The transverse-field Ising model on a polyhedron of 6 triangles and 1 quadrilateral, at Γ = 0.5

With Pauli matrices on 6 sites, H = C − Γ Σ Xᵢ and C = Σ J ZᵢZⱼ over 11 bonds:
J = 1 on 1–2, 1–4, 2–6, 4–6
J = −1 on 1–3, 2–3, 2–5, 3–4, 3–5, 4–5, 5–6
Bound the lowest energy E₀.

Bounds are rounded outwards (lower ones down, upper ones up), and the values g(b) are rounded down before they are summed. Errors come from the printed bounds.

C is least, −7, in 2 configurations, such as {2,3,4,5} down, which frustrates 1–3, 5–6. So −7 − 6×0.5 = −10 ≤ E₀ ≤ −7. Give each site half of its bonds' energy, of size at most ½Σ|J|. Xᵢ anticommutes with that, so E₀ ≥ −2×√(0.5² + 1.5²) − 4×√(0.5² + 2²) ≥ −11.409. That ignores frustration. Sharing out only 0.2C, and bounding the rest by C's minimum, E₀ ≥ −0.8×7 − 2×√(0.5² + 0.3²) − 4×√(0.5² + 0.4²) ≥ −9.328.

No off-diagonal element is positive, so E₀ ≥ min Hψ/ψ over configurations, for any ψ > 0 (Barta). Take ψ = r^(C/2) with r = 0.58. If flipping site i raises C by 2bᵢ, then Hψ/ψ = Σ g(bᵢ) with g(b) = −b/2 − 0.5×0.58ᵇ, which is at least −2.057 at b = 4, −1.598 at 3, −1.169 at 2, −0.79 at 1, −0.5 at 0, −0.363 at −1, −0.487 at −2, −1.063 at −3, −2.419 at −4. The worst configuration at each value of C:
C | configurations | down spins of the worst | Hψ/ψ
−7 | 2 | {2,3,4,5} | 2g(4) + 2g(2) + 2g(1) ≥ −8.032
−5 | 4 | {1} | g(4) + 3g(2) + g(1) + g(−1) ≥ −6.717
−3 | 12 | {} | 2g(4) + 2g(0) + 2g(−1) ≥ −5.84
−1 | 16 | {1,3} | g(3) + g(2) + 2g(0) + g(−1) + g(−2) ≥ −4.617
1 | 12 | {2,3,5} | g(4) + 2g(0) + 2g(−1) + g(−4) ≥ −6.202
3 | 12 | {1,5} | g(1) + 3g(0) + g(−3) + g(−4) ≥ −5.772
5 | 4 | {3} | g(2) + g(−1) + 2g(−2) + g(−3) + g(−4) ≥ −5.988
9 | 2 | {3,5} | 2g(−2) + 2g(−3) + 2g(−4) ≥ −7.938
So Barta's bound is E₀ ≥ −8.032.

The eigenvector certifies −7.42942 ≤ E₀ ≤ −7.42941. It has mean X ≈ 0.28, and weight ≈ 0.86 on the 2 minima of C. Optimized Barta and Rayleigh bounds, with sizes counted after symmetry, and errors from that upper end relative to the 0.42941 that it gains below −7:
  log ψ ∝ C (1 parameter): −8.027 (139%) and −7.319 (26%)
  a weight per bond (4 parameters): −7.520 (21%) and −7.399 (7.1%)
  + ZᵢZⱼ at distance 2 (7 parameters): −7.461 (7.4%) and −7.413 (3.8%)
  + any function of each bᵢ (12 parameters, 0.1 s): −7.4327 (0.77%) and −7.42860 (0.19%)
Minimizing ⟨H⟩ subject only to ⟨O†O⟩ ≥ 0 needs no enumeration. It gives −7.568 (32%; 24 moments) with O spanned by 1 and single Paulis, −7.551 (28%; 44 moments) with bond ZZ too and −7.42964 (0.054%; 183 moments, 0.3 s) with all bond strings.

The two simple lower bounds at other fields, each retuned, with wC shared out among the sites and the rest bounded by C's minimum:
Γ | w | anticommutation ≥ | r | Barta ≥ | E₀ ≤
0.25 | 0.1 | −8.17 | 0.48 | −7.39 | −7.10
1 | 0.45 | −11.65 | 0.694 | −9.82 | −8.71
3 | 1 | −21.14 | 0.8573 | −19.80 | −18.87
10 | 1 | −61.02 | 0.952 | −60.60 | −60.26